Three lower bounds compared for a linear-plus-quadratic potential in three dimensions

(a) A particle in three dimensions has H = −∇² + V with V = 2r² + r/2 (ħ²/2m = 1). E₀ is its lowest energy with angular momentum ℓ = 1. Bound E₀ by a solvable potential, by a factorization and by Temple's inequality.
(b) As in (a), with V = 2r² + r.

Bounds are rounded outwards (lower ones down, upper ones up), and energy variances are rounded up. Gaps, percentages and ratios of misses come from the rounded numbers as printed.

(a) Writing ψ = rYf(r), with Y a spherical harmonic, makes f a radial function in 5 dimensions, with ∇²f = f″ + 4f′/r and weight r⁴.

The isotonic potential V₀ = 19881r²/10000 − 2619/(10000r²) has levels eₙ = (141/100)(4n + 241/50). Since
  r²(V − V₀ − 193/250) = 119r⁴/10000 + r³/2 − 193r²/250 + 2619/10000 = (r − 1)²(119r²/10000 + 2619r/5000 + 2619/10000) + 9r²/5000 ≥ 0
min–max gives E₀ ≥ 33981/5000 + 193/250 = 37841/5000.

For real W(r), integrating ‖f′ + Wf‖² by parts gives H = A†A + U, with A = d/dr + W and U = V + div W − W², where div W = W′ + 4W/r (it is enough to treat f that vanish near r = 0). As A†A ≥ 0, E₀ ≥ inf U, and a number lies under U if the difference can be written with no negative term. With W = br + a, U = (2 − b²)r² + (1/2 − 2ab)r + 5b − a² + 4a/r, and inf U is largest near a = 0.0862 and b = 1.41. For W = 141r/100 + 9/100,
  div W = 141/20 + 9/(25r) and W² = 19881r²/10000 + 1269r/5000 + 81/10000
  U = 119r²/10000 + 1231r/5000 + 70419/10000 + 9/(25r)
  r(U − 153/20) = 119r³/10000 + 1231r²/5000 − 6081r/10000 + 9/25 = (r − 1)²(119r/10000 + 11/100) + (4/25)(r − 5/4)² ≥ 0
so E₀ ≥ 153/20 = 7.65.

Let E₁ be the next level in this sector. The isotonic potential V₀ = 49r²/25 − 14/(25r²) has levels eₙ = (7/5)(4n + 23/5). Since
  r²(V − V₀ − 1) = r⁴/25 + r³/2 − r² + 14/25 = r(r − 4/3)²(r/25 + 91/150) + (41/75)(r − 1)² + 2r/135 + 1/75 ≥ 0
min–max gives E₁ ≥ 301/25 + 1 = 326/25 > 13. If E₁ ≥ ρ, then (H − E₀)(H − ρ) ≥ 0, so a state of mean energy η < ρ and variance σ² gives Temple's bounds η − σ²/(ρ − η) ≤ E₀ ≤ η.

For f = φ = e^(−2r), (H + 4)f = (2r² + r/2 + 8/r)φ. Averaging over the normalized φ², ⟨rⁿ⁺¹⟩/⟨rⁿ⟩ = (n + 5)/4, so ⟨1/r²⟩ = 4/3, ⟨1/r⟩ = 1, ⟨r⟩ = 5/4, ⟨r²⟩ = 15/8, ⟨r³⟩ = 105/32 and ⟨r⁴⟩ = 105/16. Then
  (f, (H + 4)f) = ⟨2r² + r/2 + 8/r⟩ = 15/4 + 5/8 + 8 = 99/8
  ‖(H + 4)f‖² = ⟨4r⁴ + 2r³ + r²/4 + 32r + 8 + 64/r²⟩ = 105/4 + 105/16 + 15/32 + 40 + 8 + 256/3 = 15995/96
so η = −4 + 99/8 = 67/8 and σ² = 15995/96 − (99/8)² = 2587/192. Thus E₀ ≥ 67/8 − (2587/192)/(13 − 67/8) = 2425/444 > 5.46.

So 7.65 ≤ E₀ ≤ 8.38, a gap of 9.5% of the height above the bottom of the well. Numerically (uncertified) E₀ ≈ 7.697. On the same scale the lower bounds 7.56, 7.65 and 5.46 miss it by 1.8%, 0.61% and 29%, and the upper by 8.9%. Here the factorization comes 0.137/0.047 ≈ 2.9 times closer than the solvable potential.

(b) The isotonic potential V₀ = 49r²/25 − 14/(25r²) has levels eₙ = (7/5)(4n + 23/5). Since
  r²(V − V₀ − 79/50) = r⁴/25 + r³ − 79r²/50 + 14/25 = (r − 1)²(r²/25 + 27r/25 + 27/50) + 1/50 ≥ 0
min–max gives E₀ ≥ 161/25 + 79/50 = 401/50.

With W = br + a, U = (2 − b²)r² + (1 − 2ab)r + 5b − a² + 4a/r, and inf U is largest near a = 0.168 and b = 1.41. For W = 7r/5 + 3/16,
  div W = 7 + 3/(4r) and W² = 49r²/25 + 21r/40 + 9/256
  U = r²/25 + 19r/40 + 1783/256 + 3/(4r)
  r(U − 821/100) = r³/25 + 19r²/40 − 7969r/6400 + 3/4 = (r − 5/4)²(r/25 + 3/40) + (1/2)(r − 9/8)² + 31r/6400 ≥ 0
so E₀ ≥ 821/100 = 8.21.

With the same comparison to V₀ = 49r²/25 − 14/(25r²), min–max gives E₁ ≥ 301/25 + 79/50 = 681/50 > 27/2.

For f = (1 + 9r)φ with φ = e^(−3r), (H − 9)f = (18r³ + 11r² − 161r + 144 − 24/r)φ. Averaging over the normalized φ², ⟨rⁿ⁺¹⟩/⟨rⁿ⟩ = (n + 5)/6, so ⟨1/r²⟩ = 3, ⟨1/r⟩ = 3/2, ⟨r⟩ = 5/6, ⟨r²⟩ = 5/6, ⟨r³⟩ = 35/36, ⟨r⁴⟩ = 35/27, ⟨r⁵⟩ = 35/18 and ⟨r⁶⟩ = 175/54. Then
  ‖f‖² = ⟨81r² + 18r + 1⟩ = 135/2 + 15 + 1 = 167/2
  (f, (H − 9)f) = ⟨162r⁴ + 117r³ − 1438r² + 1135r − 72 − 24/r⟩ = 210 + 455/4 − 3595/3 + 5675/6 − 72 − 36 = −147/4
  ‖(H − 9)f‖² = ⟨324r⁶ + 396r⁵ − 5675r⁴ + 1642r³ + 28225r² − 46896r + 28464 − 6912/r + 576/r²⟩ = 1050 + 770 − 198625/27 + 28735/18 + 141125/6 − 39080 + 28464 − 10368 + 1728 = 8768/27
so η = 9 + (−147/4)/(167/2) = 2859/334 and σ² = (8768/27)/(167/2) − (147/334)² < 3.7. Thus E₀ ≥ 2859/334 − 3.7/(27/2 − 2859/334) > 7.81.

So 8.21 ≤ E₀ ≤ 8.56, a gap of 4.2% of the height above the bottom of the well. Numerically (uncertified) E₀ ≈ 8.309. On the same scale the lower bounds 8.02, 8.21 and 7.81 miss it by 3.5%, 1.2% and 6.0%, and the upper by 3.0%. Here the factorization comes 0.289/0.099 ≈ 2.9 times closer than the solvable potential.